Does a stack of three dielectric layers reflect at every angle up to 90°?

An infinite stack of period 1 has thicknesses d = 0.1, 0.5 and 0.4 and permittivities ε = 2, 10 and 5. Let ν be the period over the vacuum wavelength, and λ = (2πν)². Light that has angle θ in vacuum obeys −(p u′)′ = λ w u, with p = 1 and w = ε − sin²θ for TE waves, or p = 1/ε and w = 1 − sin²θ/ε for TM waves. The first gap runs from ν₁ to ν₂. Is any frequency in it for both polarizations and all θ ≤ 90°?

Bounds are rounded outwards (lower ones down, upper ones up). Percentages come from the printed numbers.

As θ grows w falls, so by min–max every edge rises, and only ν₂ at 0° and ν₁ at 90° matter. At 0° the two polarizations have the same bands, so start there with TE. The edges are the two lowest antiperiodic eigenvalues λⱼ = 1/xⱼ, and by Hadamard's theorem the period's transfer matrix has (2 + tr T)/4 = Π(1 − λxⱼ). A layer with r = d/p, m = wd and φ² = λrm multiplies (u, pu′) by [[cos φ, r sin φ/φ], [−λm sin φ/φ, cos φ]]. The running product T is a power series with exact rational coefficients, shown here cut short and rounded:

through layer | r | m | T₁₁ | T₁₂ | T₂₁ | T₂₂
1 | 0.1 | 0.2 | 1 − 0.01λ + 1.6667×10⁻⁵λ² | 0.1 − 0.00033333λ | −0.2λ + 0.00066667λ² | 1 − 0.01λ + 1.6667×10⁻⁵λ²
2 | 0.5 | 5 | 1 − 1.36λ + 0.31493λ² | 0.6 − 0.33867λ | −5.2λ + 2.384λ² | 1 − 1.76λ + 0.48293λ²
3 | 0.4 | 2 | 1 − 3.84λ + 2.1165λ² | 1 − 1.336λ | −7.2λ + 7.4507λ² | 1 − 3.36λ + 2.0509λ²

The full, unrounded product has
(2 + tr T)/4 ≈ 1 − 1.8 λ + 1.0418667 λ² − 0.24058560 λ³ + 0.029694205 λ⁴ − 0.0022760787 λ⁵ + …

The xⱼ are the Green's operator's eigenvalues, all positive, and Newton's identities give its traces sₙ = Σ xⱼⁿ:
s₁ = Σr Σm/4 = 1×7.2/4 = 1.8
s₂ ≈ 1.8 s₁ − 1.0418667 × 2 ≈ 1.1562666
s₃ ≈ 1.8 s₂ − 1.0418667 s₁ + 0.24058560 × 3 ≈ 0.92767662
s₄ ≈ 1.8 s₃ − 1.0418667 s₂ + 0.24058560 s₁ − 0.029694205 × 4 ≈ 0.77941951
s₅ ≈ 1.8 s₄ − 1.0418667 s₃ + 0.24058560 s₂ − 0.029694205 s₁ + 0.0022760787 × 5 ≈ 0.67255166

Since x₁ ≤ s₁, ν₁ ≥ 0.118 (Lyapunov, Krein). The ratio sₙ/sₙ₋₁ bounds x₁ from below, being a weighted mean of the xⱼ. Likewise the roots of (s₃ − xs₂)(s₅ − xs₄) = (s₄ − xs₃)² are Ritz values, and bound x₁ and x₂ from below. From these s₂ to s₅, x² − 1.343735x + 0.4040003 ≈ 0, so x₁ ≥ 0.88959 and x₂ ≥ 0.454. Each leaves less of s₅ for the other: x₁⁵ + x₂⁵ ≤ s₅, with x₂ ≤ x₁, gives x₁ ≤ 0.91838 and x₂ ≤ 0.650. The exact traces confirm all four. Without rounding, in terms of ν = 1/(2π√x), and ending at other traces, against a true gap of about 0.044903 (uncertified, from the roots of 2 + tr T):

last trace | ν₁ | ν₂ | share of the gap proved
1 | ≥ 0.118 | ≥ 0.167 | none
2 | [0.153, 0.199] | ≥ 0.182 | none
3 | [0.161, 0.178] | ≥ 0.184 | 13.4%
4 | [0.1642, 0.1728] | [0.188, 0.420] | 33.9%
5 | [0.1660, 0.1688] | [0.197, 0.237] | 62.8%
6 | [0.16693, 0.16727] | [0.2081, 0.2151] | 90.9%
7 | [0.167054, 0.167085] | [0.2113, 0.2124] | 98.5%
8 | [0.1670657, 0.1670685] | [0.21187, 0.21204] | 99.8%
9 | [0.1670667, 0.1670670] | [0.211956, 0.211979] | 99.97%

For TM at 90°:

through layer | r | m | T₁₁ | T₁₂ | T₂₁ | T₂₂
1 | 0.2 | 0.05 | 1 − 0.005λ + 4.1667×10⁻⁶λ² | 0.2 − 0.00033333λ | −0.05λ + 8.3333×10⁻⁵λ² | 1 − 0.005λ + 4.1667×10⁻⁶λ²
2 | 5 | 0.45 | 1 − 1.38λ + 0.31073λ² | 5.2 − 2.1253λ | −0.5λ + 0.22733λ² | 1 − 1.22λ + 0.25047λ²
3 | 2 | 0.32 | 1 − 2.7λ + 1.3307λ² | 7.2 − 6.4427λ | −0.82λ + 0.86307λ² | 1 − 3.204λ + 1.5155λ²

The full, unrounded product has
(2 + tr T)/4 ≈ 1 − 1.476 λ + 0.71156667 λ² − 0.13705127 λ³ + 0.014134270 λ⁴ − 0.00090662066 λ⁵ + …

s₁ = Σr Σm/4 = 7.2×0.82/4 = 1.476
s₂ ≈ 1.476 s₁ − 0.71156667 × 2 ≈ 0.75544266
s₃ ≈ 1.476 s₂ − 0.71156667 s₁ + 0.13705127 × 3 ≈ 0.47591477
s₄ ≈ 1.476 s₃ − 0.71156667 s₂ + 0.13705127 s₁ − 0.014134270 × 4 ≈ 0.31065298
s₅ ≈ 1.476 s₄ − 0.71156667 s₃ + 0.13705127 s₂ − 0.014134270 s₁ + 0.00090662066 × 5 ≈ 0.20708401

From these s₂ to s₅, x² − 1.050101x + 0.2503242 ≈ 0, so x₁ ≥ 0.68427 and x₂ ≥ 0.365. Then x₁ ≤ 0.72522 and x₂ ≤ 0.564. The exact traces confirm all four. Without rounding, in terms of ν = 1/(2π√x), and ending at other traces, against a true gap of about 0.03716:

last trace | ν₁ | ν₂ | share of the gap proved
1 | ≥ 0.131 | ≥ 0.185 | none
2 | [0.170, 0.223] | ≥ 0.203 | none
3 | [0.180, 0.201] | ≥ 0.203 | 5.38%
4 | [0.184, 0.197] | [0.206, 0.518] | 24.2%
5 | [0.1868, 0.1924] | [0.211, 0.264] | 50.1%
6 | [0.18881, 0.18971] | [0.2217, 0.2308] | 86.1%
7 | [0.189149, 0.189238] | [0.2256, 0.2270] | 97.9%
8 | [0.1891834, 0.1891917] | [0.22624, 0.22642] | 99.7%
9 | [0.1891865, 0.1891874] | [0.226332, 0.226356] | 99.96%

So ν₁ at 90° lies in [0.1891865, 0.1891874] for TM, and nine traces likewise put it in [0.17718, 0.17719] for TE, against [0.211956, 0.211979] for ν₂ at 0°. Hence 0.1891874 < ν < 0.211956 is in the gap throughout, which is 51% of the gap proved at 0°.